Bounding H² instead of H: four Pauli strings on three qubits

Each site has a spin ½ with Pauli matrices X, Y, Z, and a string is a product of these. Enclose the lowest eigenvalue E₀ of
  (a) H = −3X₁ − Y₂ + 3Z₃ − 2Z₁X₃
  (b) H = −X₁ + 3Y₂ − 3Z₃ + 3Z₁X₃
  (c) H = −3X₁ + 4Y₂ + 4Z₃ − 2Z₁X₃

Bounds, including intermediate ones, are rounded outwards (lower ones down, upper ones up). Percentages come from the rounded numbers as printed.

(a) A sum Σ aP of mutually anticommuting strings squares to Σ a², so it is at least −√(Σ a²). Splitting the terms into such groups,
  −2Z₁X₃ + 3Z₃ ≥ −√(4 + 9) = −√13
  −3X₁ − Y₂ ≥ −4 (term by term)
and E₀ ≥ −4 − √13 ≥ −7.6056.

In H², only commuting pairs leave cross terms:
  2(−3X₁)(−Y₂) = 6X₁Y₂
  2(−3X₁)(3Z₃) = −18X₁Z₃
  2(−Y₂)(3Z₃) = −6Y₂Z₃
  2(−Y₂)(−2Z₁X₃) = 4Z₁Y₂X₃
So H² = 23 + 6X₁Y₂ − 18X₁Z₃ − 6Y₂Z₃ + 4Z₁Y₂X₃.

Grouping again,
  4Z₁Y₂X₃ − 6Y₂Z₃ ≤ √(16 + 36) = 2√13
  6X₁Y₂ − 18X₁Z₃ ≤ 24 (term by term)
Thus H² ≤ 47 + 2√13 and E₀ ≥ −7.3629.

Squaring once more helps. B = H² − 23 has B² = 412 − 216Y₂Z₃ − 72X₁Z₃ + 216X₁Y₂ − 144Y₁Y₂Y₃, where
  −216Y₂Z₃ − 144Y₁Y₂Y₃ ≤ √(46656 + 20736) = 72√13
  216X₁Y₂ − 72X₁Z₃ ≤ 288 (term by term)
so B ≤ 30.9775 and E₀ ≥ −7.3470.

For an upper bound, take these blocks side by side (unnormalized, with Z = 1 on ↑):
  |↑↑⟩ + 6|↑↓⟩ − |↓↑⟩ + 6|↓↓⟩ on sites 1 and 3, with ⟨X₁⟩ = 35/37, ⟨Z₃⟩ = −35/37, ⟨Z₁X₃⟩ = 12/37
  |↑⟩ + i|↓⟩ on site 2, with ⟨Y₂⟩ = 1
A term's mean is the product of its parts' means in the blocks. This gives ⟨H⟩ = −3·(35/37) − 1 + 3·(−35/37) − 2·(12/37) = −271/37 ≤ −7.3243.

Hence −7.3470 ≤ E₀ ≤ −7.3243, a gap of 0.31% of the trial energy's depth below the spectrum's mean (at 0). Numerically (uncertified) E₀ ≈ −7.3246, so the lower bound has 99% of the slack.

(b) Grouping the terms,
  3Z₁X₃ − 3Z₃ ≥ −√(9 + 9) = −3√2
  −X₁ + 3Y₂ ≥ −4 (term by term)
and E₀ ≥ −4 − 3√2 ≥ −8.2427.

The cross terms are
  2(−X₁)(3Y₂) = −6X₁Y₂
  2(−X₁)(−3Z₃) = 6X₁Z₃
  2(3Y₂)(−3Z₃) = −18Y₂Z₃
  2(3Y₂)(3Z₁X₃) = 18Z₁Y₂X₃
So H² = 28 − 6X₁Y₂ + 6X₁Z₃ − 18Y₂Z₃ + 18Z₁Y₂X₃.

Grouping again,
  18Z₁Y₂X₃ − 18Y₂Z₃ ≤ √(324 + 324) = 18√2
  −6X₁Y₂ + 6X₁Z₃ ≤ 12 (term by term)
Thus H² ≤ 40 + 18√2 and E₀ ≥ −8.0905.

Squaring once more helps. B = H² − 28 has B² = 720 − 72Y₂Z₃ + 216X₁Z₃ − 216X₁Y₂ + 216Y₁Y₂Y₃, where
  −216X₁Y₂ + 216Y₁Y₂Y₃ ≤ √(46656 + 46656) = 216√2
  216X₁Z₃ − 72Y₂Z₃ ≤ 288 (term by term)
so B ≤ 36.2419 and E₀ ≥ −8.0152.

For an upper bound, take these blocks side by side:
  3|↑↑⟩ − |↑↓⟩ + 3|↓↑⟩ + |↓↓⟩ on sites 1 and 3, with ⟨X₁⟩ = ⟨Z₃⟩ = 4/5, ⟨Z₁X₃⟩ = −3/5
  |↑⟩ − i|↓⟩ on site 2, with ⟨Y₂⟩ = −1
This gives ⟨H⟩ = −4/5 + 3·(−1) − 3·(4/5) + 3·(−3/5) = −8.

Hence −8.0152 ≤ E₀ ≤ −8, a gap of 0.19% of the trial energy's depth below the spectrum's mean (at 0). Numerically E₀ ≈ −8.0000, so the lower bound has all of the slack.

(c) Grouping the terms,
  −2Z₁X₃ + 4Z₃ ≥ −√(4 + 16) = −2√5
  −3X₁ + 4Y₂ ≥ −7 (term by term)
and E₀ ≥ −7 − 2√5 ≥ −11.4722.

The cross terms are
  2(−3X₁)(4Y₂) = −24X₁Y₂
  2(−3X₁)(4Z₃) = −24X₁Z₃
  2(4Y₂)(4Z₃) = 32Y₂Z₃
  2(4Y₂)(−2Z₁X₃) = −16Z₁Y₂X₃
So H² = 45 − 24X₁Y₂ − 24X₁Z₃ + 32Y₂Z₃ − 16Z₁Y₂X₃.

Grouping again,
  −16Z₁Y₂X₃ + 32Y₂Z₃ ≤ √(256 + 1024) = 16√5
  −24X₁Y₂ − 24X₁Z₃ ≤ 48 (term by term)
Thus H² ≤ 93 + 16√5 and E₀ ≥ −11.348.

Squaring once more helps. B = H² − 45 has B² = 2432 + 1152Y₂Z₃ − 1536X₁Z₃ − 1536X₁Y₂ + 768Y₁Y₂Y₃, where
  −1536X₁Y₂ + 768Y₁Y₂Y₃ ≤ √(2359296 + 589824) = 768√5
  −1536X₁Z₃ + 1152Y₂Z₃ ≤ 2688 (term by term)
so B ≤ 82.688 and E₀ ≥ −11.3000.

For an upper bound, take these blocks side by side:
  |↑↑⟩ + 7|↑↓⟩ − |↓↑⟩ + 7|↓↓⟩ on sites 1 and 3, with ⟨X₁⟩ = 24/25, ⟨Z₃⟩ = −24/25, ⟨Z₁X₃⟩ = 7/25
  |↑⟩ − i|↓⟩ on site 2, with ⟨Y₂⟩ = −1
This gives ⟨H⟩ = −3·(24/25) + 4·(−1) + 4·(−24/25) − 2·(7/25) = −11.28.

Hence −11.3000 ≤ E₀ ≤ −11.28, a gap of 0.18% of the trial energy's depth below the spectrum's mean (at 0). Numerically E₀ ≈ −11.2801, so the lower bound has over 99% of the slack.